A vacancy with 15 nuclei, in a field

An electron spin 1/2 has H = 300 Sᶻ + Σ A S·I (model values, MHz) with 6 × ¹¹B (I = 3/2, A = 24), 3 × ¹⁴N (I = 1, A = 2), 3 × ¹⁴N (I = 1, A = 1) and 3 × ¹¹B (I = 3/2, A = −15). Bound the lowest energy E at M = Sᶻ + Σ Iᶻ = −8, 0 and 10.

Bounds are rounded outwards (lower ones down, upper ones up), and the pieces' minima and the coefficients in Hψ/ψ are rounded down. Gains and percentages come from the printed bounds.

A star of bonds has no sign problem, so by Perron–Frobenius each group's total spin K is maximal in the lowest state, K = (9, 3, 3, 9/2). Give each a piece A S·K + βSᶻ − μm, with m = Sᶻ + Kᶻ. These sum to H − μM if Σβ = 300 + 3μ, and then E ≥ μM + the sum of their minima. Their lower Breit–Rabi levels are −A/4 − μm − ½√(A²(K+½)² + 2Aβm + β²), or AK/2 ± β/2 − μm in the stretched states m = ±(K+½). With μ = 0, β = (273, 18, 9, 0) gives E ≥ −249.874 − 12.258 − 6.129 − 33.750 = −302.011 at every M.

Barta's bound is E ≥ min Hψ/ψ for any ψ > 0, with the off-diagonal elements made negative. View a group as 2K qubits with n up, and take ψ = Π zⁿ. To the diagonal energy, flip-flops add −Σ|A|z(2K − n)/2 with the electron up, and −Σ|A|n/(2z) with it down.

M = −8. The basis state Sᶻ = −1/2, Kᶻ = (3, −3, −3, −9/2) gives E ≤ −(300 + 24×3 − 2×3 − 1×3 + 15×9/2)/2 = −215.25. With μ = −9 the minima are:
  A = 24, β = 326.8, at m = 3/2: −6 + 13.5 − ½√(228² + 23529.6 + 326.8²) ≥ −205.990
  A = 2, β = −2.2, at m = −7/2 (stretched): 3 + 1.1 − 31.5 ≥ −27.400
  A = 1, β = −5.8, at m = −7/2 (stretched): 1.5 + 2.9 − 31.5 ≥ −27.100
  A = −15, β = −45.8, at m = −5 (stretched): −33.75 + 22.9 − 45 ≥ −55.850
So E ≥ −205.990 − 27.400 − 27.100 − 55.850 + 72 = −244.34. With z = (1.47, 0.0522, 0.0254, 1), Hψ/ψ is at least:
  electron up, Σn = 11: −314.16 + 29.64n₁ + 1.052n₂ + 0.512n₃, least at (0, 0, 2, 9): −313.136
  electron down, Σn = 12: −71.25 − 20.164n₁ − 20.158n₂ − 20.186n₃, least at (6, 0, 6, 0): −313.35
So E ≥ −313.35 by Barta. Diagonalizing 623 states certifies [−244.274, −244.273], with ⟨Kᶻ⟩ ≈ (2.80, −2.99, −3.00, −4.38).

M = 0. The basis state Sᶻ = −1/2, Kᶻ = (9, −1, −3, −9/2) gives E ≤ −(300 + 24×9 − 2×1 − 1×3 + 15×9/2)/2 = −289.25. With μ = −1.1 the minima are:
  A = 24, β = 270.1, at m = 17/2: −6 + 9.35 − ½√(228² + 110200.8 + 270.1²) ≥ −239.106
  A = 2, β = 31.9, at m = −3/2: −0.5 − 1.65 − ½√(7² − 191.4 + 31.9²) ≥ −16.942
  A = 1, β = 4.4, at m = −7/2 (stretched): 1.5 − 2.2 − 3.85 ≥ −4.550
  A = −15, β = −9.7, at m = −5 (stretched): −33.75 + 4.85 − 5.5 ≥ −34.400
So E ≥ −239.106 − 16.942 − 4.550 − 34.400 = −294.998. With z = (1.9, 1.9, 1, 1), Hψ/ψ is at least:
  electron up, Σn = 19: −421.05 + 34.8n₁ + 2.9n₂ + n₃, least at (0, 4, 6, 9): −403.45
  electron down, Σn = 20: −71.25 − 18.316n₁ − 1.527n₂ − n₃, least at (18, 2, 0, 0): −403.992
So E ≥ −403.992 by Barta. Diagonalizing 970 states certifies [−294.1125, −294.1124], with ⟨Kᶻ⟩ ≈ (8.97, −1.00, −3.00, −4.48).

M = 10. The basis state Sᶻ = −1/2, Kᶻ = (9, 3, 3, −9/2) gives E ≤ −(300 + 24×9 + 2×3 + 1×3 + 15×9/2)/2 = −296.25. With μ = 0 the minima are:
  A = 24, β = 273, at m = 17/2: −6 − ½√(228² + 111384 + 273²) ≥ −249.874
  A = 2, β = 18, at m = 5/2: −0.5 − ½√(7² + 180 + 18²) ≥ −12.258
  A = 1, β = 9, at m = 5/2: −0.25 − ½√(3.5² + 45 + 9²) ≥ −6.129
  A = −15, β = 0, at m = −5 (stretched): −33.75 + 0 ≥ −33.750
So E ≥ −249.874 − 12.258 − 6.129 − 33.750 = −302.011. With z = (3.84, 57.1, 115, 1), Hψ/ψ is at least:
  electron up, Σn = 29: −1513.29 + 58.08n₁ + 58.1n₂ + 58n₃, least at (14, 0, 6, 9): −352.17
  electron down, Σn = 30: −71.25 − 15.125n₁ − 1.018n₂ − 0.505n₃, least at (18, 6, 6, 0): −352.638
So E ≥ −352.638 by Barta. Diagonalizing 445 states certifies [−300.9642, −300.9641], with ⟨Kᶻ⟩ ≈ (8.97, 3.00, 3.00, −4.48).

Each bound's distance from the upper end of E's enclosure, relative to that end's gain below the basis state. The last two bounds optimize a log ψ that is quadratic in the n's:
M | gain | pieces | Barta | quadratic, lower | quadratic, upper
−8 | 29.023 | 0.23% | 238% | −244.277 (0.014%) | −244.273 (<0.01%)
0 | 4.8624 | 18% | 2260% | −298.25 (85%) | −294.1105 (0.039%)
10 | 4.7141 | 22% | 1096% | −303.05 (44%) | −300.9635 (0.013%)